The 6dπ level of CH⁶⁺ at R = 10 bohr

An electron in ℝ³ has H = −½Δ − 6/r_A − 1/r_B in atomic units, with A and B fixed 10 apart. In ξ = (r_A+r_B)/10 and η = (r_B−r_A)/10, 6dπ has axial angular momentum m = 1, 3 nodes in ξ and one node in η. We enclose the 6dπ eigenvalue E.

Bounds are rounded outwards (lower ones down, upper ones up). Gaps and percentages come from the printed numbers, unless stated otherwise.

At R = 0 the level is the 6d state of charge 7, at −49/72. 5pπ and 6dπ never cross, so at large R they end at −18/25 (n = 5 on A) and −1/2 (n = 6 on A), 6dπ with parabolic numbers n₁ = 3, n₂ = 1.

With E = −(1/50)p², 2r_Ar_B(H−E) splits into
X = −∂(ξ²−1)∂ + 1/(ξ²−1) + p²(ξ²−1) − 70ξ on ξ > 1 and Y = −∂(1−η²)∂ + 1/(1−η²) + p²(1−η²) − 50η on |η| < 1.
Let α be X's fourth eigenvalue, and β Y's second. Both grow with p, and they cancel at the p of 6dπ. So any p and λ with α ≥ λ ≥ −β prove E ≥ −(1/50)p², and the reverse inequalities prove the reverse.

For a lower bound take p = 5.38 and λ = −2.5, and put ν = 70/2p = 1750/269 and x = 10.76(ξ−1). Expand in Laguerre functions, f = √x e^(−x/2) Σ cₖLₖ⁽¹⁾(x), whose squared norms go as the binomials C(k+1,1). X is the diagonal 21.52(k+1) − ν(ν−1) − 70, plus D†D with D = x d/dx + x/2 − 1481/269, minus 5.38/(x+21.52). D†D is a sum of squares that link neighbouring k. The last term is −1/4 plus more squares, since f²x/(x+21.52) is the minimum of (f−d)² + xd²/21.52 over a second series d with coefficients dₖ. Dropping the squares that reach k ≥ 5 can only lower X + 2.5. It leaves a diagonal tail ≥ 25.5 and this form, exact in the proof and rounded here:
−82.05c₀² − 121.1c₁² − 117.0c₂² − 69.95c₃² + 20.17c₄² + (5.006c₀ + 2c₁)² + 2(4.006c₁ + 3c₂)² + 3(3.006c₂ + 4c₃)² + 4(2.006c₃ + 5c₄)² + 0.25(c₀ − d₀)² + 0.5(c₁ − d₁)² + 0.75(c₂ − d₂)² + (c₃ − d₃)² + 1.25(c₄ − d₄)² + 0.02323(d₀ − d₁)² + 0.06970(d₁ − d₂)² + 0.1394(d₂ − d₃)² + 0.2323(d₃ − d₄)².
Gaussian elimination, here and below on the exact form, gives the pivots 0.273 (d₀), −57.0 (c₀), 0.591 (d₁), −83.1 (c₁), 0.951 (d₂), −64.8 (c₂), 1.35 (d₃), 14.4 (c₃), 1.44 (d₄), 9.05 (c₄). Each negative one counts an eigenvalue under λ, and with 3 negative pivots, α ≥ −2.5.

On series Σ (2l+1)uₗPₗ⁽¹⁾(η) of associated Legendre functions, Y − 2.5 has the form Σ C(l+1,2)[(2l+1)(l²+l−52.5)uₗ² + 50(l+2)(uₗ−uₗ₊₁)² + 28.9444(l+2)(l+3)(uₗ−uₗ₊₂)²/(2l+3)]. Dropping the squares that reach l ≥ 10 leaves a tail ≥ 57.5 and this symmetric 9×9 band matrix:
l | diagonal | to l+1 | to l+2 | pivot
1 | 67.97 | −150 | −69.47 | 68.0
2 | 300.6 | −600 | −248.1 | −30.5
3 | 1047 | −1500 | −578.9 | 19613
4 | 2928 | −3000 | −1105 | 3853
5 | 6987 | −5250 | −1870 | 4842
6 | 14806 | −8400 | −2918 | 6877
7 | 28631 | −12600 | −4291 | 11119
8 | 45452 | −18000 | – | 17735
9 | 54353 | – | – | 18516
With one negative pivot, β ≥ 2.5 and E ≥ −(1/50)(5.38)² ≥ −0.579.

For an upper bound keep every square, but set the coefficients with k ≥ 5 or l ≥ 10 to zero, which can only raise α and β. At p = 5.33, λ = −3.2 and ν = 3500/533, X + 3.2 gives
−82.28c₀² − 121.9c₁² − 118.9c₂² − 73.29c₃² + 14.98c₄² + (5.067c₀ + 2c₁)² + 2(4.067c₁ + 3c₂)² + 3(3.067c₂ + 4c₃)² + 4(2.067c₃ + 5c₄)² + 5(1.067c₄)² + 0.25(c₀ − d₀)² + 0.5(c₁ − d₁)² + 0.75(c₂ − d₂)² + (c₃ − d₃)² + 1.25(c₄ − d₄)² + 0.02345(d₀ − d₁)² + 0.07036(d₁ − d₂)² + 0.1407(d₂ − d₃)² + 0.2345(d₃ − d₄)² + 0.3518d₄²,
with pivots 0.273 (d₀), −56.6 (c₀), 0.592 (d₁), −83.0 (c₁), 0.953 (d₂), −65.4 (c₂), 1.35 (d₃), 12.7 (c₃), 1.79 (d₄), −13.3 (c₄), so α < −3.2. Y − 3.2 gives Σ C(l+1,2)[(2l+1)(l²+l−53.2)uₗ² + 50(l+2)(uₗ−uₗ₊₁)² + 28.4089(l+2)(l+3)(uₗ−uₗ₊₂)²/(2l+3)]:
l | diagonal | to l+1 | to l+2 | pivot
1 | 64.58 | −150 | −68.18 | 64.6
2 | 285.5 | −600 | −243.5 | −62.9
3 | 1006 | −1500 | −568.2 | 10078
4 | 2840 | −3000 | −1085 | 3578
5 | 6826 | −5250 | −1836 | 4413
6 | 14541 | −8400 | −2864 | 5683
7 | 28223 | −12600 | −4211 | 6351
8 | 50890 | −18000 | – | −2244
9 | 86461 | – | – | 485049
With 2 negative pivots, β < 3.2 and E < −0.568.

Keeping N Laguerre and L Legendre terms, and tuning p, gives these bounds on E. The spreads are the distances between the two bounds on α, and on β, at the true p.
N | L | α spread | β spread | lower | upper | gap/(−E) | time
0 | 0 | – | – | −1.30 | none | – | 10 ms
5 | 3 | 0.1 | 62 | −0.919 | −0.406 | 90% | 10 ms
5 | 5 | 0.1 | 19 | −0.674 | −0.519 | 27% | 10 ms
5 | 7 | 0.1 | 6 | −0.612 | −0.564 | 8.4% | 9 ms
5 | 9 | 0.1 | 0.4 | −0.5752 | −0.5716 | 0.63% | 9 ms
6 | 11 | 2×10⁻⁶ | 0.006 | −0.572451 | −0.572406 | 0.0079% | 10 ms
6 | 13 | 2×10⁻⁶ | 5×10⁻⁵ | −0.57241104 | −0.57241069 | 6.1×10⁻⁵% | 10 ms
6 | 15 | 2×10⁻⁶ | 2×10⁻⁷ | −0.572410736 | −0.572410720 | 2.8×10⁻⁶% | 10 ms
The first row, with no squares, solves 16p + 35/p − 1225/p² = 114.25. With long cuts but one whole group of squares omitted, the bound is −0.868 without 50(1−η) (52% too low), −0.714 without p²(1−η²) (25% too low), −0.690 without D†D (21% too low) and −0.57282 without the differences of the dₖ (0.071% too low).

Uncertified, the eigenfunctions of X and Y for 6dπ have ⟨ξ⟩ = 1.725, ⟨ξ²⟩ = 3.350, ⟨η⟩ = 0.687 and ⟨η²⟩ = 0.516. So ⟨1/r_A⟩ = (1/5)(1.725 + 0.687)/(3.350 − 0.516) = 0.170, ⟨1/r_B⟩ = (1/5)(1.725 − 0.687)/(3.350 − 0.516) = 0.0733. Their unrounded values give ⟨−½Δ⟩ = 0.522 and, by the virial theorem, dE/dR = 0.0050.

Changing B's charge at R = 10, cuts that reach a gap of 0.01% before rounding give:
Z_B | p | N | L | E
0 | 5.0 | 6 | 12 | [−0.50001, −0.49999]
0.25 | 5.1 | 6 | 11 | [−0.51800, −0.51794]
0.5 | 5.2 | 6 | 11 | [−0.53604, −0.53599]
0.75 | 5.3 | 6 | 11 | [−0.55420, −0.55414]
1 | 5.3 | 6 | 11 | [−0.57246, −0.57240]
1.25 | 5.4 | 6 | 11 | [−0.59082, −0.59077]
1.5 | 5.5 | 6 | 11 | [−0.60929, −0.60924]